A donor in a parabolic well and a parallel magnetic field

The confinement has ω_x = 2, and B = 0.5 lies along z. In effective atomic units and without spin, H = ½(p + A)² + 2x² − 1/r, with A = (0, ½x, 0). Enclose E, the lowest level with even parity under (x, y) → (−x, −y) and even parity under z → −z, in the 3D continuum.

Bounds, including intermediate ones, are rounded outwards (lower ones down, upper ones up). Gaps and percentages come from the printed numbers.

Expanded, H = H₀ − 1/r with H₀ = ½p² + 2.125x² + ½x p_y. Its normal modes have Ω⁴ − 4.25Ω² = 0, or Ω = 0 and 2.062, and motion along z is free. So its spectrum in the sector starts at E₀ ≈ 1.031.

By the diamagnetic inequality, 0.355(p + A)² − 1/r ≥ −0.5/0.71. The rest of H is at least 0.5433, so E ≥ −0.1610. Giving 0.355p² to the attraction puts its level n = 1 at −0.5/0.71. Then H₀ − 0.355p² has Ω⁴ − 1.2325Ω² = 0, or Ω = 0 and 1.110, so it's at least 0.5550. Together, E ≥ −0.1493. From above, the trial function e^(−λr) with nℓ, m = 1s, 0 has ⟨H⟩ = 0.5λ² − λ + 2.125/λ², and λ = 1.8 gives E ≤ 0.4759.

To prove E ≥ ε, show that H − ε has no negative eigenvalue. For a share t of the kinetic energy, write H − ε = [t(p² + λ²)/2 − 1/r] + W. The bracket is diagonal in the Sturmians, which are Coulomb functions with the common exponent λ and ⟨1/r⟩ = 1. Its entries are tλn − 1, with n = radial nodes + ℓ + 1, so only the first few are negative. If W ≥ 0, then W ≥ WP(PWP)⁻¹PW for any projector P (Aronszajn), and with P on a few Sturmians that leaves a finite matrix. For one function φ, with w = ⟨s, Wφ⟩ on each Sturmian s, the determinant changes sign, so that one negative eigenvalue is lifted, if ⟨φ, Wφ⟩ + Σw²/(tλn − 1) < 0. Sturmians left out of a table have w = 0.

Take t = 0.34, λ = 2.2 and ε = 0.01. Then H₀ − 0.17p² has Ω⁴ − 2.805Ω² = 0, or Ω = 0 and 1.6748, so it's at least 0.83740. That is at least ε + tλ²/2 = 0.8328, so W ≥ 0. For the single Sturmian φ with nℓ, m = 1s, 0,
  Wφ = [1.452/r − 2.43 + 2.125x² + ½x p_y]φ.
The table has each operator's element between s and φ at λ = 1. By scaling, w is their sum with the weights −2.43/2.2 ≈ −1.1045, 2.125/2.2³ ≈ 0.19957 and 0.5/2.2 ≈ 0.22727, plus 1.452 for s = φ.
s (nℓ, m) | overlap | x² | x p_y | w | tλn − 1 | w²/(tλn − 1)
1s, 0 | 1 | 1 | 0 | 0.5471 | −0.252 | −1.188
2s, 0 | −√2/2 | −3√2/2 | 0 | 0.3576 | 0.496 | 0.2578
3s, 0 | 0 | √3 | 0 | 0.3457 | 1.244 | 0.09607
3d, 2 | 0 | 3/2 | 1/2 | 0.4130 | 1.244 | 0.1371
3d, 0 | 0 | −√6/2 | 0 | −0.2444 | 1.244 | 0.04802
3d, −2 | 0 | 3/2 | −1/2 | 0.1857 | 1.244 | 0.02772
4s, 0 | 0 | −1/2 | 0 | −0.09979 | 1.992 | 0.0050
4d, 2 | 0 | −√6/4 | 0 | −0.1222 | 1.992 | 0.007496
4d, 0 | 0 | 1/2 | 0 | 0.09979 | 1.992 | 0.0050
4d, −2 | 0 | −√6/4 | 0 | −0.1222 | 1.992 | 0.007496
The last column and ⟨φ, Wφ⟩ = 0.5471 add up to −0.049 < 0. That lifts the bracket's only negative entry, so E ≥ 0.01.

A mixture φ = Σ c·s does better, at t = 0.55, λ = 1.5 and ε = 0.068. Then H₀ − 0.275p² has Ω⁴ − 1.9125Ω² = 0, or Ω = 0 and 1.38293, so it's at least 0.69146. That covers ε + tλ²/2 = 0.68675. With ⟨X⟩ for ⟨s, Xφ⟩ at λ = 1.5,
  w = ⟨s, Wφ⟩ = 0.675·n·c − 1.193⟨1⟩ + 2.125⟨x²⟩ + 0.5⟨x p_y⟩.
s (nℓ, m) | c | ⟨1⟩ | ⟨x²⟩ | ⟨x p_y⟩ | w | tλn − 1 | w²/(tλn − 1)
1s, 0 | 6 | 3.529 | 1.149 | 0 | 2.282 | −0.175 | −29.76
2s, 0 | 1 | −1.4951 | −1.6972 | 0 | −0.4729 | 0.65 | 0.3441
3s, 0 | 0 | −0.8165 | 0.1761 | 0 | 1.348 | 1.475 | 1.232
3d, 2 | 0 | 0 | 1.095 | 1.529 | 3.091 | 1.475 | 6.477
3d, 0 | 0 | 0 | −0.8943 | 0 | −1.900 | 1.475 | 2.447
3d, −2 | 0 | 0 | 1.0953 | −1.5286 | 1.563 | 1.475 | 1.656
4s, 0 | 0 | 0 | 0.9967 | 0 | 2.118 | 2.3 | 1.950
4d, 2 | 0 | 0 | 0.4509 | 0.5774 | 1.247 | 2.3 | 0.6761
4d, 0 | 0 | 0 | −0.3682 | 0 | −0.7824 | 2.3 | 0.2662
4d, −2 | 0 | 0 | 0.4509 | −0.5774 | 0.6695 | 2.3 | 0.1949
5s, 0 | 0 | 0 | −0.4685 | 0 | −0.9956 | 3.125 | 0.3172
5d, 2 | 0 | 0 | −0.4801 | 0 | −1.020 | 3.125 | 0.3329
5d, 0 | 0 | 0 | 0.3920 | 0 | 0.8330 | 3.125 | 0.2220
5d, −2 | 0 | 0 | −0.4801 | 0 | −1.020 | 3.125 | 0.3329
Here Σ cw = 13.22 and the last column sums to −13.31. Their total is negative, so E ≥ 0.068.

Now P takes all Sturmians with n ≤ N. The upper bound is Rayleigh–Ritz's in the same shells, with its own λ, and both are checked in interval arithmetic.
N | functions | λ | t | lower | upper | gap/binding | seconds, given λ
1 | 1 | 2.1 | 0.36 | 0.02 | 0.48 | 0.54 | 0.01
2 | 2 | 1.6 | 0.5 | 0.076 | 0.39 | 0.37 | 0.01
3 | 6 | 2.4 | 0.26 | 0.116 | 0.217 | 0.12 | 0.01
5 | 19 | 3 | 0.17 | 0.151 | 0.1801 | 0.034 | 0.02
7 | 44 | 3 | 0.17 | 0.1672 | 0.1734 | 0.0072 | 0.02
10 | 110 | 3 | 0.17 | 0.17051 | 0.17179 | 0.0015 | 0.08
14 | 280 | 3 | 0.17 | 0.171275 | 0.171397 | 1.4e-4 | 0.4
17 | 489 | 4 | 0.1 | 0.171356 | 0.171372 | 1.9e-5 | 1
With E₀ ≈ 1.0307764, the binding energy obeys 0.859404 ≤ E₀ − E ≤ 0.859421, and relative gaps use its lower end. The earlier lower bounds fall short of the best upper one by 39% (diamagnetic inequality), 37% (shared kinetic energy), 19% (one-function projection) and 12% (mixture). For a host like ZnO (mass 0.27, permittivity 8) the energy unit is 115 meV, so this level lies about 98.8 meV below E₀ at 134 T.

Keeping only the lowest angular momenta, at N = 14 and the same λ, with t searched afresh:
max ℓ | its weight in ψ at N = 17 (uncertified) | lower | upper
0 | 0.9249 | 0.05 | 0.37
2 | 0.0664 | 0.141 | 0.205
4 | 0.0074 | 0.1624 | 0.1784
6 | 0.0011 | 0.1688 | 0.1730
8 | 1.9e-4 | 0.17063 | 0.17177

The best Ritz function's moments (uncertified), with the first trial's in brackets, are ⟨1/r⟩ ≈ 1.39 (1.80), ⟨x²⟩ ≈ 0.207 (0.309), ⟨y²⟩ ≈ 0.603 (0.309), ⟨z²⟩ ≈ 0.616 (0.309) and ⟨L_z⟩ ≈ 0.0486 (0).

Varying B:
B | E₀ | binding at least | at most
0.175 | 1.004 | 0.84928 | 0.84937
0.35 | 1.015 | 0.85356 | 0.85367
0.5 | 1.031 | 0.85940 | 0.85943
0.7 | 1.059 | 0.86996 | 0.87014

The sector's lowest level of H + gx² is concave in g, and its slope is the mean ⟨x²⟩. So the chords between lower bounds at ±g and E ≤ 0.171372 enclose that mean.
g | lower at g | lower at −g | mean ≥ | ≤
0.6 | 0.288928 | 0.038120 | 0.195 | 0.223
0.06 | 0.183717 | 0.158842 | 0.2057 | 0.2089
0.006 | 0.172599 | 0.170112 | 0.2045 | 0.2100